A sum of squares for spinless fermions on the complete bipartite graph of 2 + 3 sites

The c are fermion operators, and n = c†c. There are N particles. Enclose the lowest eigenvalue E₀ of
  H = 3n₁n₃ + 3n₁n₄ + 3n₁n₅ + 3n₂n₃ + 3n₂n₄ + 3n₂n₅ − (c†₁c₃ + c†₁c₄ + c†₁c₅ + c†₂c₃ + c†₂c₄ + c†₂c₅ + h.c.); N = 3

Bounds are rounded outwards (lower ones down, upper ones up). Unless stated otherwise, percentages come from the rounded numbers as printed.

The aim is to write the energy as a constant plus squares A†A, whose means cannot be negative. H is unchanged by complex conjugation and the site permutations (3 4 5), (1 2) and (3 4). Average the ground state over the group that these generate, and write ≃ between operators that then have equal means. Then H ≃ −12c†₁c₃ + 18n₁n₃. Take
  A₁ = 1 − n₁ + 8n₂ − 2c†₂c₃ + c†₂c₄ − 2c†₂c₅ − 8c†₄c₁ (a G condition, as squares of one-body operators are called)
    A₁†A₁ = 1 + 63n₁ + 80n₂ + 4n₃ + n₄ + 4n₅ − 16n₁n₂ − 64n₁n₄ − 4n₂n₃ − n₂n₄ − 4n₂n₅ − (8c†₁c₄ + 18c†₂c₃ − 9c†₂c₄ + 18c†₂c₅ + 2c†₃c₄ − 4c†₃c₅ + 2c†₄c₅ − 2n₁c†₂c₃ + n₁c†₂c₄ − 2n₁c†₂c₅ + 64n₂c†₁c₄ − 2n₂c†₃c₄ + 4n₂c†₃c₅ − 2n₂c†₄c₅ + 16c†₁c†₂c₄c₃ − 16c†₁c†₂c₅c₄ + h.c.) ≃ 1 + 143n₁ + 9n₃ − 70c†₁c₃ − 16n₁n₂ − 73n₁n₃ − 122n₁c†₂c₃
  A₂ = c†₁c†₂ + 6c†₁c†₄ (a Q condition, as squares of pairs c†c† are called)
    A₂†A₂ = 37 − 37n₁ − n₂ − 36n₄ + n₁n₂ + 36n₁n₄ − (6c†₂c₄ − 6n₁c†₂c₄ + h.c.) ≃ 37 − 38n₁ − 36n₃ − 12c†₁c₃ + n₁n₂ + 36n₁n₃ + 12n₁c†₂c₃
  (Σn − 3) ≃ −3 + 2n₁ + 3n₃, whose mean is 0
Let W = A₁†A₁ + 10A₂†A₂ + 117(Σn − 3), and compare it with the energy term by term:
operator | coefficient in W | in 16H
c†₁c₃ | −70 + 10·(−12) = −190 | −192
n₁n₃ | −73 + 10·36 = 287 | 288
n₁ | 143 + 10·(−38) + 117·2 = −3 | 0
n₁n₂ | −16 + 10 = −6 | 0
n₁c†₂c₃ | −122 + 10·12 = −2 | 0
n₃ | 9 + 10·(−36) + 117·3 = 0 | 0
1 | 1 + 10·37 + 117·(−3) = 20 | 0
So 16H ≃ W − 20 + 3n₁ − 2c†₁c₃ + 6n₁n₂ + n₁n₃ + 2n₁c†₂c₃. As ⟨W⟩ ≥ 0 and products of n's have means in [0, 1] and the other terms in [−½, ½], E₀ ≥ (−20 − 1 − 1)/16 = −11/8 = −1.375.

For an upper bound, take the state (unnormalized; a ket lists its sites' occupations, and its own creation operators stand in the order of those sites):
  |10110⟩ − |10101⟩ + |10011⟩ + |01110⟩ − |01101⟩ + |01011⟩ + 7|00111⟩ on sites 1, 2, 3, 4 and 5, with ⟨c†₁c₃⟩ = ⟨c†₁c₄⟩ = ⟨c†₁c₅⟩ = ⟨c†₂c₃⟩ = ⟨c†₂c₄⟩ = ⟨c†₂c₅⟩ = 7/55, ⟨n₁n₃⟩ = ⟨n₁n₄⟩ = ⟨n₁n₅⟩ = ⟨n₂n₃⟩ = ⟨n₂n₄⟩ = ⟨n₂n₅⟩ = 2/55
This gives −12·(7/55) = −84/55 from the hopping and 18·(2/55) = 36/55 from the interaction. So ⟨H⟩ = −48/55 ≤ −0.8727.

Hence −1.375 ≤ E₀ ≤ −0.8727, a gap of 33% of the energy that the trial state gains by hopping (1.527). Numerically (uncertified) E₀ ≈ −0.8730, so the lower bound has over 99% of the slack. Of the unrounded lower bound's slack in the ground state, in shares rounded to add up, the squares in turn hold 74%, 2%, and the leftover terms 24%.